Cutting a 16-site piece of the square lattice into fragments: lower bounds in the attractive Hubbard model

The sites, with one orbital each, lie on a square grid:

 1   2       3   4
 5   6   7   8   9  10
    11  12  13  14  15
    16

The 21 nearest-neighbour bonds are 1–2, 3–4, 5–6–7–8–9–10, 11–12–13–14–15, 1–5, 2–6, 3–8, 4–9, 6–11, 7–12, 8–13, 9–14, 10–15 and 11–16. The Hamiltonian is H = −t Σ hᵢⱼ + U Σ nᵢ↑nᵢ↓, where hᵢⱼ = Σσ (c†ᵢσ cⱼσ + h.c.) hops along a bond. Here t = 1 and U = −6, so energies are in units of t.

We bound E₀, the lowest energy of this finite lattice model with 10 electrons, using interacting pieces of at most six sites.

Bounds are rounded outwards (lower ones down, upper ones up, after a tiny safety margin that can shift even round values). Gaps and percentages come from the printed numbers.

From above, the best determinant found gives −35.051 and a matrix-product state of bond dimension 200 gives E₀ ≤ −36.741, with a hopping energy of −12.2. For a lower bound, put xᵢ = nᵢ − 1 and qᵢ = xᵢ²/2. Since Σxᵢ = −6, the on-site terms equal −6Σqᵢ + 18, and any multiple μ(Σxᵢ + 6) can be subtracted. If H is cut into pieces, E₀ is at least the sum of their lowest eigenvalues, each taken over all electron numbers N and spins S (Anderson's bound).

Start with the bonds. Each term is shared equally among those of the 21 pieces that contain it. Here μ = −1.2, which leaves a constant of 25.2. Like pieces share a row.

piece | how many | N, S | energy ≥
−h₁₂ − 3(q₁ + q₂) + 0.6(x₁ + x₂) | 4 | 0, 0 | −4.201
−h₂₆ − 3q₂ − 1.5q₆ + 0.6x₂ + 0.3x₆ | 5 | 2, 0 | −3.475
−h₆₇ − 1.5q₆ − 2q₇ + 0.3x₆ + 0.4x₇ | 5 | 2, 0 | −3.064
−h₇,₁₂ − 2(q₇ + q₁₂) + 0.4(x₇ + x₁₂) | 4 | 2, 0 | −3.237
−h₈₉ − 1.5(q₈ + q₉) + 0.3(x₈ + x₉) | 1 | 2, 0 | −2.887
−h₁₁,₁₆ − 2q₁₁ − 6q₁₆ + 0.4x₁₁ + 1.2x₁₆ | 1 | 0, 0 | −5.601
−h₁₄,₁₅ − 2q₁₄ − 3q₁₅ + 0.4x₁₄ + 0.6x₁₅ | 1 | 2, 0 | −3.636

So E₀ ≥ 25.2 − 4×4.201 − 5×3.475 − 5×3.064 − 4×3.237 − 2.887 − 5.601 − 3.636 = −49.371. The pieces' ground states disagree: ⟨q₁₁⟩ is 0.351 in {6, 11} but 0.500 in {11, 16} (the symmetry-averaged trial state has 0.431). Moving a little of a term to the piece where it contributes the higher energy raises the sum.

The next table tunes the shares, then adds a free-electron piece that spans the whole graph (its minimum is −Σ|one-electron levels|), and then lets overlapping pieces trade terms Sᵢ·Sⱼ, xᵢxⱼ and longer hops that cancel in the sum. Each entry has its own tuned μ. A piece that lies inside a larger one is dropped. A linking piece is a bond that those rings miss, with its neighbours if that makes at most six.

pieces | how many | sites in each | equal | tuned | free piece | trades | gap/hopping energy | seconds
bonds | 21 | 2 | −49.34 | −46.92 | −44.15 | −44.15 | 61% | 3.7
stars (a site and its neighbours) | 15 | 3–5 | −43.27 | −39.58 | −39.58 | −39.20 | 20% | 7.1
connected triples | 40 | 3 | −45.96 | −42.59 | −41.91 | −40.86 | 34% | 14
squares with linking pieces | 7 | 4 | −40.73 | −39.90 | −39.89 | −39.81 | 25% | 1.9
connected sets of four | 75 | 4 | −43.93 | −39.40 | −39.40 | −39.00 | 19% | 250
fused squares (joined in pairs where they share a bond) with linking pieces | 6 | 4–6 | −39.69 | −38.33 | −38.33 | −38.24 | 12% | 19

For the fused squares with linking pieces, the three steps remove 46%, 0% and 3% of the equal shares' gap.

Here is a whole certificate on the fused squares with linking pieces, with the shares from the column “tuned” rounded. Here μ = −0.35, which leaves a constant of 20.1. A piece's slack is its mean in the trial state less its bound.

piece | copies | N, S | energy ≥ | slack
−(h₁₂ + h₁₅ + h₂₆ + h₅₆) − 6(q₁ + q₂ + q₅) − 2.85q₆ + 0.35(x₁ + x₂ + x₅) + 0.3x₆ | 1 | 2, 0 | −12.609 | 0.318
−(h₃₄ + h₃₈ + h₄₉) − 0.55h₈₉ − 0.25(h₈,₁₃ + h₉,₁₄) − 0.05h₁₃,₁₄ − 6(q₃ + q₄) − 2.9q₈ − 2.8q₉ + 0.05q₁₄ + 0.35(x₃ + x₄) + 0.15(x₈ + x₉) | 1 | 6, 0 | −10.885 | 0.313
−h₆₇ − 0.65h₆,₁₁ − 0.75h₇₈ − 0.9h₇,₁₂ − 0.2h₈,₁₃ − 0.7h₁₁,₁₂ − 0.5h₁₂,₁₃ − 3.25q₆ − 6q₇ − 1.2q₈ − 2.1q₁₁ − 5.1q₁₂ − 0.2q₁₃ + 0.1(x₆ + x₁₁ + x₁₃) + 0.3x₇ + 0.15x₈ + 0.25x₁₂ | 1 | 4, 0 | −11.192 | 0.497
−0.35h₆,₁₁ − 0.3h₁₁,₁₂ − h₁₁,₁₆ + 0.1q₆ − 3.9q₁₁ − 0.3q₁₂ − 6q₁₆ − 0.05x₆ + 0.25x₁₁ + 0.35x₁₆ | 1 | 4, 0 | −6.038 | 0.148
−0.25h₇₈ − 0.1(h₇,₁₂ + h₉,₁₄) − 0.15h₈₉ − 0.5(h₈,₁₃ + h₁₂,₁₃ + h₁₃,₁₄) − 1.95q₈ + 0.05q₉ − 0.6q₁₂ − 5.9q₁₃ − 0.9q₁₄ + 0.05(x₇ + x₈) + 0.1(x₁₂ + x₁₄) + 0.2x₁₃ | 1 | 6, 0 | −5.597 | 0.233
−0.3h₈₉ − 0.05h₈,₁₃ − (h₉,₁₀ + h₁₀,₁₅ + h₁₄,₁₅) − 0.65h₉,₁₄ − 0.45h₁₃,₁₄ + 0.05q₈ − 3.25q₉ − 6(q₁₀ + q₁₅) + 0.1q₁₃ − 5.15q₁₄ + 0.2x₉ + 0.35(x₁₀ + x₁₅) + 0.05x₁₃ + 0.25x₁₄ | 1 | 4, 0 | −12.227 | 0.197

So E₀ ≥ 20.1 − 12.609 − 10.885 − 11.192 − 6.038 − 5.597 − 12.227 = −38.448. The slacks add up to 1.706, which is this certificate's gap up to rounding, and 29% of that lies in the piece on {6, 7, 8, 11, 12, 13}. The best entry in the table of all the cuts gives −38.24 ≤ E₀ ≤ −36.741.